How much charge puts FO¹⁶⁺'s 1sσ level at −112.5?

An electron in ℝ³ has H = −½Δ − λ(9/r_A + 8/r_B) in atomic units, with A and B fixed 0.1 apart. 1sσ is the lowest level with axial angular momentum 0. We enclose the coupling λ at which its energy is −112.5.

Bounds are rounded outwards (lower ones down, upper ones up), and the denominator ⟨P·WP⟩ is rounded down. Gaps come from the printed bounds.

Put ξ = (r_A+r_B)/0.1, η = (r_B−r_A)/0.1 and ψ = e^(−0.75ξ)P(ξ,η). Times 2r_Ar_B, the equation becomes LP = λWP, with W = 1.7ξ + 0.1η ≥ 1.6 and
LP = −(ξ²−1)(P_ξξ − 1.5P_ξ) − 2ξ(P_ξ − 0.75P) − (1−η²)(P_ηη − 0.5625P) + 2ηP_η.
L is symmetric for the weight e^(−1.5ξ), under which ξ and η are independent, with ⟨ξ⟩ = 5/3, ⟨ξ²⟩ = 29/9, ⟨ξ³⟩ = 67/9, ⟨ξ⁴⟩ = 563/27, ⟨η²⟩ = 1/3, ⟨η⁴⟩ = 1/5, ⟨η⁶⟩ = 1/7 and ⟨η⁸⟩ = 1/9.

λ is the lowest eigenvalue of this problem, and Temple's bound needs a floor ρ under the second. The values of 1/λ are the eigenvalues of the attraction relative to −½Δ + 112.5. For one charge Z they are (1/15)Z times 1 (once), 1/2, 1/3, …, from hydrogen's levels at m = 0. By Weyl's inequality, the sum's second is at most A's second plus B's first. So 1/λ₂ ≤ (3/5)(1/2) + (8/15)(1), and ρ = 6/5 will do. Adding the two top ones already gives λ ≥ 15/17.

L acts as
L(1) = 0.5625 + 1.5ξ − 0.5625η²,
L(η²) = −2 + 6.5625η² + 1.5ξη² − 0.5625η⁴,
L(ξ) = −1.5 − 1.4375ξ + 3ξ² − 0.5625ξη²,
L(η) = 2.5625η + 1.5ξη − 0.5625η³,
so P = 18 + ξ + η + 2η² has LP = 4.625 + 25.5625ξ + 2.5625η + 3ξ² + 1.5ξη + 3η² + 2.4375ξη² − 0.5625η³ − 1.125η⁴ and WP = 30.6ξ + 1.8η + 1.7ξ² + 1.8ξη + 0.1η² + 3.4ξη² + 0.2η³.
Then ⟨P·LP⟩/⟨P·WP⟩ ≈ 1220.779/1207.761, the mean, is between 1.01077 and 1.01078, so λ ≤ 1.01078. The residual f = LP − 1.01WP is
4.625 − 5.3435ξ + 0.7445η + 1.283ξ² − 0.318ξη + 2.899η² − 0.9965ξη² − 0.7645η³ − 1.125η⁴.
Averaged over η, f² is about 29.1782 − 61.3184ξ + 46.1052ξ² − 14.5638ξ³ + 1.64609ξ⁴, and its exact coefficients give ⟨f²⟩ ≤ 1.45. The variance is at most ⟨f²/W⟩/⟨P·WP⟩, and W ≥ 1.6 puts that under 1.45/(1.6×1207.761) ≤ 0.000751. Temple's bound, mean − variance/(ρ − mean), is λ ≥ 1.01077 − 0.000751/(6/5 − 1.01078) ≥ 1.0068.

Goerisch's device recovers what W ≥ 1.6 wastes: for any polynomial w, ⟨f²/W⟩ ≤ 2⟨fw⟩ − ⟨Ww²⟩ + ⟨(f−Ww)²⟩/1.6. From 0.907 at w = 0, the best w of degrees (0,1) in ξ and η gives 0.881 (λ ≥ 1.00691), (1,2) gives 0.474 (λ ≥ 1.00869), (1,4) gives 0.469 (λ ≥ 1.00871), (2,6) gives 0.329 (λ ≥ 1.00933) and (4,8) gives 0.283 (λ ≥ 1.00953).

At w = 0, dropping any term but the 18 from 18 + ξ + η + 2η² leaves [0.975, 1.013] without 2η², [0.987, 1.013] without ξ and [1.0034, 1.0115] without η.

Lehmann's method maximizes Temple's bound over all P of given degrees in ξ and η, still with ρ = 6/5. The small w has the same degrees as P, and the large w, which the gap refers to, one more in ξ and two more in η. Each row raises whichever degree turns out to help more.
degrees | λ ≥ (small w) | λ ≥ (large w) | λ ≤ | gap/λ | time
(0,0) | 0.957 | 0.977 | 1.015 | 3.8% | 1 ms
(1,0) | 0.975 | 0.989 | 1.014 | 2.5% | 2 ms
(1,1) | 0.977 | 0.990 | 1.013 | 2.3% | 4 ms
(1,2) | 1.0088 | 1.0094 | 1.0108 | 0.14% | 7 ms
(2,2) | 1.01030 | 1.01042 | 1.01069 | 0.027% | 20 ms
(3,2) | 1.010545 | 1.010589 | 1.010675 | 0.0085% | 20 ms
(4,2) | 1.010594 | 1.010623 | 1.010674 | 0.0050% | 40 ms
(4,3) | 1.010636 | 1.010648 | 1.010673 | 0.0025% | 70 ms
(4,4) | 1.010655 | 1.010660 | 1.010672 | 0.0012% | 0.1 s

By scaling, charges 9 and 8 at the distance 0.1λ have the energy (−112.5)/λ². By the virial theorem, distance times energy falls as they part, so FO¹⁶⁺ at 0.1 has 1sσ above (−112.5)/1.01066 ≥ −111.4.